Shifting the density of three strictly correlated atoms on 8 sites of a square lattice

A finite lattice model has three atoms, at most one per site. The sites are A (1,0), B (0,1), C (1,1), D (2,1), E (1,2), F (2,2), G (1,3), H (2,3):

    A
  B C D
    E F
    G H

The soft-core pair energy 200/(1 + r⁶/27) is rounded to w = 193, 154, 59, 36, 10, 7, 5 at squared distances r² = 1, 2, 4, 5, 8, 9, 10. For 0 ≤ x ≤ 0.9 the mean occupations are ρ = A x, B 0.2, C 0.9 − x, D 0.4, E 0.4, F 0.9 − x, G x, H 0.2. A plan is a mixture of configurations (lists of occupied sites) with these means, and V(x) is the least mean repulsion of any plan.

The pair energies are
    B   C   D   E   F   G   H
A 154 193 154  59  36   7   5
B     193  59 154  36  36  10
C         193 193 154  59  36
D             154 193  36  59
E                 193 193 154
F                     154 193
G                         193

Lower bounds. For a potential u on the sites, let c be the least of repulsion minus summed u over the 56 configurations. Averaging over a plan gives V(x) ≥ c + Σ u_i ρ_i(x), a line of slope u_A + u_G − u_C − u_F. Each u below is optimal at the stated x, and a configuration that attains c is in brackets.
1. At x = 0, u = (16, 16, 268, 173, 173, 268, 0, 16) has c = 383 − 552 = −169 (ACF) and Σuρ = 627.2 − 520x, so V ≥ 458.2 − 520x.
2. At x = 0.9, u = (66, 0, 62, 0, 62, 0, 49, 8) has c = 197 − 115 = 82 (ABG) and Σuρ = 82.2 + 53x, so V ≥ 164.2 + 53x.
3. Lines 1 and 2 cross at x ≈ 0.51, where u = (0, 4, 161, 29, 145, 99, 54, 29) has c = 259 − 215 = 44 (ACG) and Σuρ = 310.2 − 206x, so V ≥ 354.2 − 206x.
4. Lines 1 and 3 cross at x ≈ 0.33, where u = (0, 92, 252, 154, 249, 233, 76, 76) has c = 288 − 482 = −194 (AEF) and Σuρ = 631.3 − 409x, so V ≥ 437.3 − 409x.
5. Lines 2 and 3 cross at x ≈ 0.73, where u = (66, 0, 157, 95, 157, 95, 66, 25) has c = 259 − 289 = −30 (ACG) and Σuρ = 332.6 − 120x, so V ≥ 302.6 − 120x.
6. Lines 1 and 4 cross at x ≈ 0.19, where u = (16, 16, 268, 173, 173, 252, 0, 0) has c = 383 − 536 = −153 (ACF) and Σuρ = 609.6 − 504x, so V ≥ 456.6 − 504x.
7. Lines 3 and 4 cross at x ≈ 0.41, where u = (0, 13, 170, 59, 153, 138, 62, 59) has c = 288 − 291 = −3 (AEF) and Σuρ = 376.4 − 246x, so V ≥ 373.4 − 246x.
8. Lines 4 and 6 cross at x ≈ 0.20, where u = (0, 92, 252, 157, 249, 236, 76, 76) has c = 288 − 485 = −197 (AEF) and Σuρ = 635.2 − 412x, so V ≥ 438.2 − 412x.
9. Lines 4 and 7 cross at x ≈ 0.39, where u = (0, 79, 239, 128, 223, 207, 63, 63) has c = 288 − 430 = −142 (AEF) and Σuρ = 570.2 − 383x, so V ≥ 428.2 − 383x.
10. Lines 3 and 7 cross at x = 0.48, where u = (0, 5, 162, 51, 145, 122, 54, 51) has c = 234 − 213 = 21 (ACH) and Σuρ = 345.2 − 230x, so V ≥ 366.2 − 230x.

Upper bounds. At both ends, and wherever the highest line changes, a plan attains it:
x = 0: 0.4 CEF + 0.2 CDF + 0.1 BCF + 0.1 BDF + 0.1 CDH + 0.1 CFH costs 0.4·540 + 0.2·540 + 0.1·383 + 0.1·288 + 0.1·288 + 0.1·383 = 458.2.
Lines 1 and 6, x = 1.6/16 = 0.1: 0.4 CEF + 0.2 BDF + 0.2 CDH + 0.1 ACF + 0.1 CFG costs 0.4·540 + 0.2·288 + 0.2·288 + 0.1·383 + 0.1·367 = 406.2.
Lines 6 and 8, x = 18.4/92 = 0.2: 0.2 AEF + 0.2 CDH + 0.2 CEF + 0.1 BCF + 0.1 BDF + 0.1 CDG + 0.1 CFG costs 0.2·288 + 0.2·288 + 0.2·540 + 0.1·383 + 0.1·288 + 0.1·288 + 0.1·367 = 355.8.
Lines 8 and 4, x = 0.9/3 = 0.3: 0.3 AEF + 0.2 CDG + 0.1 BCF + 0.1 BDH + 0.1 CDH + 0.1 CEF + 0.1 CFG costs 0.3·288 + 0.2·288 + 0.1·383 + 0.1·128 + 0.1·288 + 0.1·540 + 0.1·367 = 314.6.
Lines 4 and 9, x = 9.1/26 = 0.35: 0.35 AEF + 0.25 CDG + 0.1 BCF + 0.1 BDH + 0.1 CFG + 0.05 CDH + 0.05 CEH costs 0.35·288 + 0.25·288 + 0.1·383 + 0.1·128 + 0.1·367 + 0.05·288 + 0.05·383 = 294.15.
Lines 9 and 7, x = 54.8/137 = 0.4: 0.4 AEF + 0.3 CDG + 0.1 BCH + 0.1 BDH + 0.1 CFG costs 0.4·288 + 0.3·288 + 0.1·239 + 0.1·128 + 0.1·367 = 275.
Lines 7 and 10, x = 7.2/16 = 0.45: 0.4 AEF + 0.3 CDG + 0.1 BCH + 0.05 AFG + 0.05 BDG + 0.05 BDH + 0.05 CGH costs 0.4·288 + 0.3·288 + 0.1·239 + 0.05·197 + 0.05·131 + 0.05·128 + 0.05·288 = 262.7.
Lines 10 and 3, x = 12/24 = 0.5: 0.4 AEF + 0.2 BDG + 0.2 CDG + 0.1 ACH + 0.1 CGH costs 0.4·288 + 0.2·131 + 0.2·288 + 0.1·234 + 0.1·288 = 251.2.
Lines 3 and 5, x = 51.6/86 = 0.6: 0.2 AEF + 0.2 AEH + 0.2 BDG + 0.2 CDG + 0.1 ACG + 0.1 AFG costs 0.2·288 + 0.2·218 + 0.2·131 + 0.2·288 + 0.1·259 + 0.1·197 = 230.6.
Lines 5 and 2, x = 138.4/173 = 0.8: 0.2 ADG + 0.2 AEG + 0.2 AEH + 0.2 BDG + 0.1 ACG + 0.1 AFG costs 0.2·197 + 0.2·259 + 0.2·218 + 0.2·131 + 0.1·259 + 0.1·197 = 206.6.
x = 0.9: 0.3 ADG + 0.3 AEG + 0.1 ABG + 0.1 AEH + 0.1 AGH + 0.1 BDG costs 0.3·197 + 0.3·259 + 0.1·197 + 0.1·218 + 0.1·205 + 0.1·131 = 211.9.
Mixing neighbouring plans attains it in between, so V is exact throughout. Its greatest sag below its end-to-end chord is 73.73, and relative to that the largest gap was 77% with 2 lines, 22% with 3, 16% with 4, 3.8% with 5 or 6, 1.5% with 7 or 8 and 0.65% with 9.

At a kink two potentials are optimal, so their difference stops a combination of counts n from fluctuating:
x | slope | in every optimal plan
0.1 | −520 → −504 | n(FH) = 1
0.2 | −504 → −412 | n(BEGH) = 1
0.3 | −412 → −409 | n(DF) = 1
0.35 | −409 → −383 | n(A) − n(DEF) = −1
0.4 | −383 → −246 | 69n(A) + 68n(G) + 65n(H) + 3n(B) − n(E) = 68, and also n(ABG) = 1
0.45 | −246 → −230 | n(A) − n(F) = 0
0.5 | −230 → −206 | 23n(F) + 22n(DH) + n(BC) = 23, and also n(BCF) = 1
0.6 | −206 → −120 | 35n(AD) + 8n(EG) = 43
0.8 | −120 → 53 | 95n(AB) + 78n(GH) = 173
For any bias b between −120 and 53, V(x) − bx is least at x = 0.8.